Bounding an observable with 2-RDM conditions: 8 electrons in 7 orbitals of fulminic acid with its C–N–O angle at 120°

Fulminic acid (CHNO, SMILES C#[N+][O-]), with its C–N–O angle set to 120°. It lies in the xy plane. Bond lengths in Å: C–N 1.15; N–O 1.18. We keep 8 electrons in 7 localized RHF/6-31G* orbitals, and freeze the other 14. Filled in the mean field: 1 = σ(C–N), 2 = p(C) − sp(N), 3 = πz(C–N), 4 = p(O). Empty: 5 = π*(C–N), 6 = πz*(C–N–O), 7 = σ*(C–N).

H = Σ h_pq E_pq + ½ Σ (pq|rs)(E_pq E_rs − δ_qr E_ps), where E_pq = a_p†a_q + b_p†b_q, and a and b annihilate up and down electrons. Our bounds are for this finite model, defined by these rounded integrals, with h_pq = h_qp, (pq|rs) = (qp|rs) = (rs|pq) and all others zero. Repulsion integrals under 15 were replaced by their mean field. All energies are in millihartree.
h11 = −5011, h22 = −4008, h33 = −3682, h44 = −3198, h55 = −3278, h66 = −3486, h77 = −3216, h12 = −134, h14 = −32, h15 = 14, h17 = 308, h24 = −159, h25 = 237, h27 = −35, h36 = 395, h45 = −4, h47 = 96, h57 = −9
(11|11) = 853, (11|22) = 605, (11|33) = 593, (11|44) = 330, (11|55) = 549, (11|66) = 557, (11|77) = 764, (22|22) = 641, (22|33) = 472, (22|44) = 349, (22|55) = 474, (22|66) = 515, (22|77) = 586, (33|33) = 531, (33|44) = 298, (33|55) = 485, (33|66) = 487, (33|77) = 572, (44|44) = 778, (44|55) = 288, (44|66) = 411, (44|77) = 341, (55|55) = 557, (55|66) = 447, (55|77) = 556, (66|66) = 537, (66|77) = 559, (77|77) = 746
(12|12) = 81, (13|13) = 85, (15|15) = 34, (16|16) = 32, (17|17) = 147, (23|23) = 22, (25|25) = 110, (26|26) = 32, (27|27) = 43, (35|35) = 18, (36|36) = 127, (37|37) = 38, (56|56) = 16, (57|57) = 48, (67|67) = 41
(11|12) = 45, (11|14) = −20, (11|15) = −19, (11|17) = −69, (11|25) = −31, (11|27) = 27, (11|36) = −50, (11|47) = −27, (11|57) = −18, (22|12) = −21, (22|15) = 27, (22|17) = −84, (22|25) = −112, (22|36) = −96, (22|47) = −20, (33|12) = 31, (33|27) = 25, (33|45) = −15, (33|47) = −21, (44|12) = 24, (44|17) = −35, (44|24) = 19, (44|25) = −31, (44|27) = −21, (44|36) = −68, (44|45) = 33, (44|47) = 38, (44|57) = 30, (55|12) = 22, (55|17) = 33, (55|25) = 37, (55|27) = 29, (55|36) = 39, (55|45) = −21, (55|47) = −20, (55|57) = −17, (66|17) = −64, (66|25) = −51, (66|36) = −70, (77|12) = 47, (77|14) = −17, (77|17) = −58, (77|25) = −25, (77|27) = 16, (77|36) = −37, (77|45) = −16, (77|47) = −26
(12|17) = 26, (12|25) = 50, (12|36) = 29, (12|57) = 37, (13|16) = −18, (13|26) = 26, (13|67) = 53, (15|17) = −16, (15|25) = −15, (15|27) = 15, (15|36) = −15, (15|57) = 24, (16|37) = 27, (16|67) = −16, (17|25) = 84, (17|27) = 32, (17|36) = 102, (23|26) = −15, (23|56) = 15, (25|27) = 30, (25|36) = 88, (26|67) = 15, (27|36) = 30

We want two-sided bounds on A = E75, the one-electron density matrix element between π*(C–N) and σ*(C–N), in the lowest singlet. Which conditions matter for it? The variational 2-RDM (two-electron reduced density matrix) lower bound, or bootstrap, is a semidefinite program. Its unknowns are the one- and two-body moments (expectation values), and it minimizes ⟨H⟩ under conditions that the true state meets. The moments that it finds, the minimizer, need not be those of any state. They can be taken real, and averaged over spin rotations and the changes of orbitals' signs that leave H unchanged. We start with the sum rules ⟨N⟩ = 8, ⟨E_pq N⟩ = 8⟨E_pq⟩ and ⟨S²⟩ = 0, and with ⟨O†O⟩ ≥ 0 for every O that removes two electrons (the P condition), adds two (Q) or moves one (G). To bound A, we minimize ⟨A⟩ or ⟨−A⟩ instead, with the ceiling ⟨H⟩ ≤ −18868.08, which is just above the energy of multireference CISD (up to two electrons moved from 2222000 or 2112110). We build several such CI states with the help of the exact eigenvector, and pick one with a small error. At each step we try further conditions, going on to larger ones, up to a limit, if none gains much. We shortlist them by their results, and from that list keep the cheapest that narrows the range at least three quarters as much as the best. Tables also give the gain in the energy bound.

For orbital 1, say, α1 = a1†a1, β1 = b1†b1, α1′ = 1 − α1, n1 = E11, m1 = 2 − n1, S1 is its spin, and z1 and d1 project on zero and double occupation. A configuration lists the number of electrons in each orbital. We compare with a trial state, here the lowest singlet eigenvector, at −18868.844. Its main configurations, with their weights rounded down, are 2222000 91.0%, 2112110 2.4%, 2122100 1.7%, 2022200 1.1%, 2202020 0.97%, 2212010 0.56%. Numbers are computed in floating point unless they are called proved. Proved bounds are rounded outwards. Unproved energies and gains can be off by 1 in their last digit, as we round them so that they add up. Working uses the printed numbers, an expectation value given without working uses the unrounded moments, and a 0 may be a small number rounded.

The trial state has ⟨A⟩ = 0.0059. Adding λA to H, made Hermitian, would change its energy by λ⟨A⟩ − ½χλ² to second order, with χ = 0.0356 per hartree. So actual states with a small extra energy g can shift ⟨A⟩ by about √(2χg). P, Q and G bound the energy by −18876.047, which is g = 7.967 below the ceiling, and that suggests a range of ±0.0238. Diagonalizing H + λA for all λ shows that actual singlet states within that g shift it by −0.0258 and +0.0274 at most.

Step 1. The range is −0.0213 to 0.0364, a width of 0.0577. We always look at the end that is further from the trial state's value. Here that is the upper end, the minimizer of ⟨−A⟩. We show a few of the moments, rounded, in units of 10⁻⁴. We mostly pick ones that differ a lot from the trial state's, or that A or a test below depends on.
moment | meaning | trial state | minimizer
m2 | holes in orbital 2 | 764 | 1233
n5 | electrons in π*(C–N) | 824 | 1443
m3n6 | holes in πz(C–N) times electrons in πz*(C–N–O) | 805 | 1072
n5n6 | electrons in π*(C–N) times electrons in πz*(C–N–O) | 317 | 625
E42 | an electron from orbital 2 to p(O) | 216 | 520
E75 | an electron from π*(C–N) to σ*(C–N) | 59 | 364
E72E63 | electrons from orbital 2 to σ*(C–N) and from πz(C–N) to πz*(C–N–O) | −447 | −953
Against the trial state, the minimizer changes the terms of H that move no electrons by +49.25. Among the others, it saves most on moving an electron from orbital 2 to p(O) (−8.59), then an electron from orbital 2 to π*(C–N) (−7.64), then an electron from πz(C–N) to πz*(C–N–O) (−6.88).
With K = n5 + n6 + n7 electrons excited, ⟨K(K − 1)⟩/⟨K⟩ would be 1 for double excitations alone. It is 0.92 in the trial state and 1.16 in the minimizer, whose excitations come in larger bunches.

In the first two steps we search separately for broken equations ⟨[H, E_pq]⟩ = 0, and may reserve a numbered test for one of them, even if other kinds of test promise more. To find the other numbered tests, we scan thousands of simple inequalities at the minimizer, and pick a few that it breaks, favouring short ones with a large estimated gain. For contrast, we sometimes add one that it meets.

(1) An eigenstate's energy doesn't change to first order when σ*(C–N) is rotated into π*(C–N), so ⟨[H, E57]⟩ = 0. We write out the commutator's largest terms, with the moments as plain numbers, and add the others last.
⟨[H, E57]⟩ = ⟨−930 E75 − 30 E52E63 + 88 E72E63 − 30 E52² + 67 E52E72 + 112 E75m2 − 47 E71E52 + …⟩ = −930(0.0364) − 30(−0.3283) + 88(−0.0953) − 30(−0.2761) + 67(−0.0781) + 112(0.0442) − 47(−0.091) + (−7.83) ≈ −27.94, which is impossible.

Erdahl's T2 condition is ⟨O†O + OO†⟩ ≥ 0 for any sum O of products of a creator followed by two annihilators. The three-body terms cancel.
(2) This tests the amplitude for moving two electrons from orbital 2 and π*(C–N) to πz(C–N) and πz*(C–N–O) with the T2 operators u = b5†a3a6, v = b6†a2a6 and w = b6†a5a6, writing (u,v) for ⟨u†v + vu†⟩.
(u,u) = ⟨α3β5′α6 + α3′β5α6′⟩ = ⟨½ n6 + ¼ m3n5 − ¼ m3n6 − ¼ n5n6 + ⅓ S3·S5 + ⅓ S3·S6 + ⅓ S5·S6⟩ = ½(813) + ¼(633) − ¼(1072) − ¼(625) + ⅓(27) + ⅓(−351) + ⅓(−40) ≈ 19.2
(v,v) = ⟨α2α6β6′ + α2′α6′β6⟩ = ⟨½ n6 − d6 + ⅔ S2·S6⟩ = ½(813) − 164 + ⅔(19) ≈ 255
(w,w) = ⟨α5α6β6′ + α5′α6′β6⟩ = ⟨½ n6 − d6 + ⅔ S5·S6⟩ = ½(813) − 164 + ⅔(−40) ≈ 216
(u,v) = ⟨−a3†b6†b5a2⟩ = ⟨−⅓ E32E65 − ⅙ E62E35⟩ = −⅓(−184) − ⅙(−173) ≈ 90
(u,w) = ⟨−a5†b5†b6a3⟩ = ⟨−½ E53E56⟩ = −½(73) = −36.5
(v,w) = ⟨a5†a2α6 − a5†a2β6⟩ = ⟨−⅙ E52n6 − ⅓ E62E56⟩ = −⅙(157) − ⅓(−105) ≈ 8.8
For O = 6u − 2v + w, (O,O) = 36(19.2) + 4(255) + 216 − 24(90) + 12(−36.5) − 4(8.8) = −706, which is impossible. The trial state gives 376.

(3) This tests the amplitude for moving an electron from π*(C–N) to σ*(C–N) with the T2 operators u = E61a7, v = E61a5 and w = E62a7.
(u,u) = ⟨n7 + ½ m1n6 − ½ m1n7 − ½ n6n7 − 2 S1·S6⟩ = 223 + ½(106) − ½(199) − ½(156) − 2(16) = 66.5
(v,v) = ⟨n5 − ½ m1n5 + ½ m1n6 − ½ n5n6 − 2 S1·S6⟩ = 1443 − ½(115) + ½(106) − ½(625) − 2(16) = 1094
(w,w) = ⟨n7 + ½ m2n6 − ½ m2n7 − ½ n6n7 − 2 S2·S6⟩ = 223 + ½(524) − ½(208) − ½(156) − 2(19) = 265
(u,v) = ⟨E75 − ½ E75m1 − ½ E75n6⟩ = 364 − ½(14) − ½(142) = 286
(u,w) = ⟨½ E21n7 + E61E26⟩ = ½(−97) + (−39) = −87.5
(v,w) = ⟨½ E21E75⟩ = ½(−308) = −154
For O = 5u − v + w, (O,O) = 25(66.5) + 1094 + 265 − 10(286) + 10(−87.5) − 2(−154) = −405.5, which is impossible. The trial state gives 1190.

T1 is like T2, but for products of three annihilators. T2′ extends T2 by letting each of its two squares add its own single annihilators, on any of the same orbitals, to O. Braces limit O to some orbitals. Three sets in braces give the orbitals for each of O's three factors. Doublet or quartet limits O to that spin. A triangle inequality says that the probabilities of an occupation pattern on three spin orbitals and of its opposite have a nonnegative sum. The Brillouin conditions are ⟨[H, E_pq]⟩ = 0, which holds in any eigenstate.
A condition's cost is its number of Lagrange multipliers: one for an equation or inequality, and r(r + 1)/2 for each spin block with r rows, which makes 3724 for P, Q and G.
To search for good orbitals for a type of condition, we estimate the gains of many choices for the end that we look at, solve with up to three of the most promising, and list the best for that end. Other candidates may just take the orbitals of a numbered test. In all we solve with 16 conditions, and list 10.
condition | cost | energy gain | least ⟨A⟩ | greatest ⟨A⟩ | width
(1) alone | 1 | 0.000 | −0.0124 | 0.0265 | 0.0389
(2) alone | 1 | 0.093 | −0.0212 | 0.0362 | 0.0574
(2) with any coefficients | 6 | 0.094 | −0.0212 | 0.0362 | 0.0574
Brillouin conditions | 21 | 0.000 | −0.0051 | 0.0189 | 0.0240
T2 on {6}†{1,2}{5,7} | 46 | 0.044 | −0.0213 | 0.0363 | 0.0576
T2′ on {1,2} | 81 | 0.000 | −0.0213 | 0.0364 | 0.0577
T1 on {2,3,5,6} | 220 | 0.496 | −0.0208 | 0.0352 | 0.0560
quartet T2 on {2,4,5,7}†{2,5,6}{3,5,6} | 300 | 0.443 | −0.0208 | 0.0350 | 0.0558
doublet T2 on {2,3,5,6}†{5}{2,4,5,6} | 406 | 0.187 | −0.0210 | 0.0357 | 0.0567
all triangle inequalities | 728 | 0.000 | −0.0213 | 0.0364 | 0.0577
The Brillouin conditions close 0% of the energy gap, but 58% of the range. We keep the Brillouin conditions.

Step 2. We look at the upper end, the minimizer of ⟨−A⟩.
moment | meaning | trial state | minimizer
n5 | electrons in π*(C–N) | 824 | 1533
m1m3 | holes in σ(C–N) times holes in πz(C–N) | 51 | 130
n5n6 | electrons in π*(C–N) times electrons in πz*(C–N–O) | 317 | 686
E75 | an electron from π*(C–N) to σ*(C–N) | 59 | 189
E52² | a pair from orbital 2 to π*(C–N) | −2175 | −3050
⟨K(K − 1)⟩/⟨K⟩ is 1.24, against 0.92 in the trial state.

(4) This tests the amplitude for moving a pair from πz(C–N) to σ*(C–N) with the T2 operators u = E37a1, v = E26a1 and w = E73a1.
(u,u) = ⟨m1 − ½ m1m3 − ½ m1n7 + ½ m3n7 − 2 S3·S7⟩ = −1, which is already impossible
(v,v) = ⟨m1 − ½ m1m2 − ½ m1n6 + ½ m2n6 − 2 S2·S6⟩ = 255
(w,w) = ⟨2 − m1 − m3 − n7 + ½ m1m3 + ½ m1n7 + ½ m3n7 − 2 S3·S7⟩ = 19072
(u,v) = ⟨E73E26⟩ = −29
(u,w) = ⟨E73²⟩ = −585
(v,w) = ⟨E62E73⟩ = −37
For O = 20u + 2v + w, (O,O) = 400(−1) + 4(255) + 19072 + 80(−29) + 40(−585) + 4(−37) = −6176, which is impossible. The trial state gives 21286.

(5) X = m4 + n7 − m1 takes integer values, so X² ≥ X.
⟨X⟩ = ⟨m4 + n7 − m1⟩ = 307 + 167 − 135 = 339
⟨X²⟩ = ⟨m1 + m4 + n7 + 2 z1 + 2 z4 + 2 d7 − 2 m1m4 − 2 m1n7 + 2 m4n7⟩ = 135 + 307 + 167 + 2(35) + 2(11) + 2(46) − 2(39) − 2(206) + 2(28) = 359
⟨½X(X − 1)⟩ = ½(359) − ½(339) = 10, so it holds. The trial state gives 18.2.

(6) This tests the amplitude for moving two electrons from orbital 2 and π*(C–N) to πz(C–N) and πz*(C–N–O) with the T2 operators u = a5†a3a6, v = b6†b2a6 and w = b3†b2a6.
(u,u) = ⟨α3α5′α6 + α3′α5α6′⟩ = ⟨½ n6 + ¼ m3n5 − ¼ m3n6 − ¼ n5n6 − ⅓ S3·S5 + ⅓ S3·S6 − ⅓ S5·S6⟩ = 26
(v,v) = ⟨β2α6β6′ + β2′α6′β6⟩ = ⟨½ n6 − d6 − ⅔ S2·S6⟩ = 221
(w,w) = ⟨β2β3′α6 + β2′β3α6′⟩ = ⟨½ m2 − ¼ m2m3 − ¼ m2n6 + ¼ m3n6 − ⅓ S2·S3 − ⅓ S2·S6 + ⅓ S3·S6⟩ = 578
(u,v) = ⟨a3†b6†b2a5⟩ = ⟨⅙ E32E65 + ⅓ E62E35⟩ = −86
(u,w) = ⟨a5†b2†b3a3⟩ = ⟨½ E23E53⟩ = 31
(v,w) = ⟨b6†b3β2′ − b6†b3α6⟩ = ⟨−½ E63n6 + ⅙ E63m2 + ⅙ E62E23⟩ = −212
For O = 9u + 4v + w, (O,O) = 81(26) + 16(221) + 578 + 72(−86) + 18(31) + 8(−212) = −1110, which is impossible. The trial state gives 1276.

We solve with 34 conditions, and list 10. From a long list like this one we also drop some at random, but never the best of all for that end.
condition | cost | energy gain | least ⟨A⟩ | greatest ⟨A⟩ | width
(6) alone | 1 | 0.051 | −0.0051 | 0.0189 | 0.0240
(4) with any coefficients | 6 | 0.001 | −0.0051 | 0.0188 | 0.0239
T1 on {3,6}{4,5}{2,4,5} | 157 | 0.443 | −0.0051 | 0.0184 | 0.0235
quartet T2 on {2,3,5,6} | 300 | 0.494 | −0.0049 | 0.0186 | 0.0235
T2′ on {1,3,7} | 606 | 0.021 | −0.0051 | 0.0188 | 0.0239
quartet T2 on {2,5,6,7}†{2,4,5,6}{3,4,5,6} | 820 | 0.684 | −0.0050 | 0.0182 | 0.0232
T1 on {2,3,4,5,6} | 875 | 0.800 | −0.0048 | 0.0180 | 0.0228
T2 on {2,5,7}†{3,6}{2,4,5,7} | 1476 | 0.738 | −0.0047 | 0.0180 | 0.0227
T1 on {1,2,3,5,6,7} | 2695 | 2.850 | −0.0022 | 0.0159 | 0.0181
T2 on {2,3,4,6}†{3,5,6}{2,4,5,6} | 3906 | 0.757 | −0.0049 | 0.0180 | 0.0229
We keep T1 on {1,2,3,5,6,7}.

Step 3. We look at the upper end, the minimizer of ⟨−A⟩.
moment | meaning | trial state | minimizer
m2 | holes in orbital 2 | 764 | 1189
n5 | electrons in π*(C–N) | 824 | 1400
E42 | an electron from orbital 2 to p(O) | 216 | 470
E75 | an electron from π*(C–N) to σ*(C–N) | 59 | 159
E52² | a pair from orbital 2 to π*(C–N) | −2175 | −2889
⟨K(K − 1)⟩/⟨K⟩ is 1.08, against 0.92 in the trial state.

We solve with 35 conditions, and list 10.
condition | cost | energy gain | least ⟨A⟩ | greatest ⟨A⟩ | width
quartet T2 on {2,4,5} | 45 | 0.000 | −0.0022 | 0.0159 | 0.0181
doublet T1 on {3,6}{2,4,5}{1,2,5,7} | 820 | 0.325 | −0.0020 | 0.0152 | 0.0172
T1 on {3,6}{1,2,5,7}{1,2,4,5,7} | 1386 | 0.594 | −0.0017 | 0.0149 | 0.0166
doublet T1 on {2,3,6}{2,4,5}{1,2,3,5,6,7} | 2278 | 0.359 | −0.0020 | 0.0152 | 0.0172
T1 on {2,3,4,5,6,7} | 2695 | 0.307 | −0.0020 | 0.0154 | 0.0174
T2′ on {2,3,4,5,6}†{3,6}{2,3,4,5,6} | 4725 | 0.135 | −0.0021 | 0.0155 | 0.0176
doublet T1 | 6328 | 1.089 | −0.0012 | 0.0141 | 0.0153
all of T1 | 6958 | 1.102 | −0.0011 | 0.0141 | 0.0152
T2′ on {1,2,4,5,7} | 10455 | 0.335 | −0.0018 | 0.0151 | 0.0169
T2 on {2,3,4,5,6,7}†{2,3,5,6}{3,4,5,6} | 11421 | 0.355 | −0.0020 | 0.0153 | 0.0173
We keep doublet T1.

In one more step we solve with 19 conditions, but the one that we would keep narrows the range by only 1%. We stop without it.

For comparison, we add whole conditions to P, Q and G in place of ours.
condition | cost | energy gap | width | width with the Brillouin conditions too
all of T1 | 6958 | 3.251 | 0.0378 | 0.0151
all of T2′ | 74781 | 0.499 | 0.0195 | 0.0076

For the conditions that we kept, the Lagrange multipliers write A and −A as constants plus terms with nonnegative expectation values (sum-of-squares certificates, too long to print). Rounding them and the trial state, checking in exact arithmetic and rounding the result outwards proves −0.0012 ≤ ⟨A⟩ ≤ 0.0142.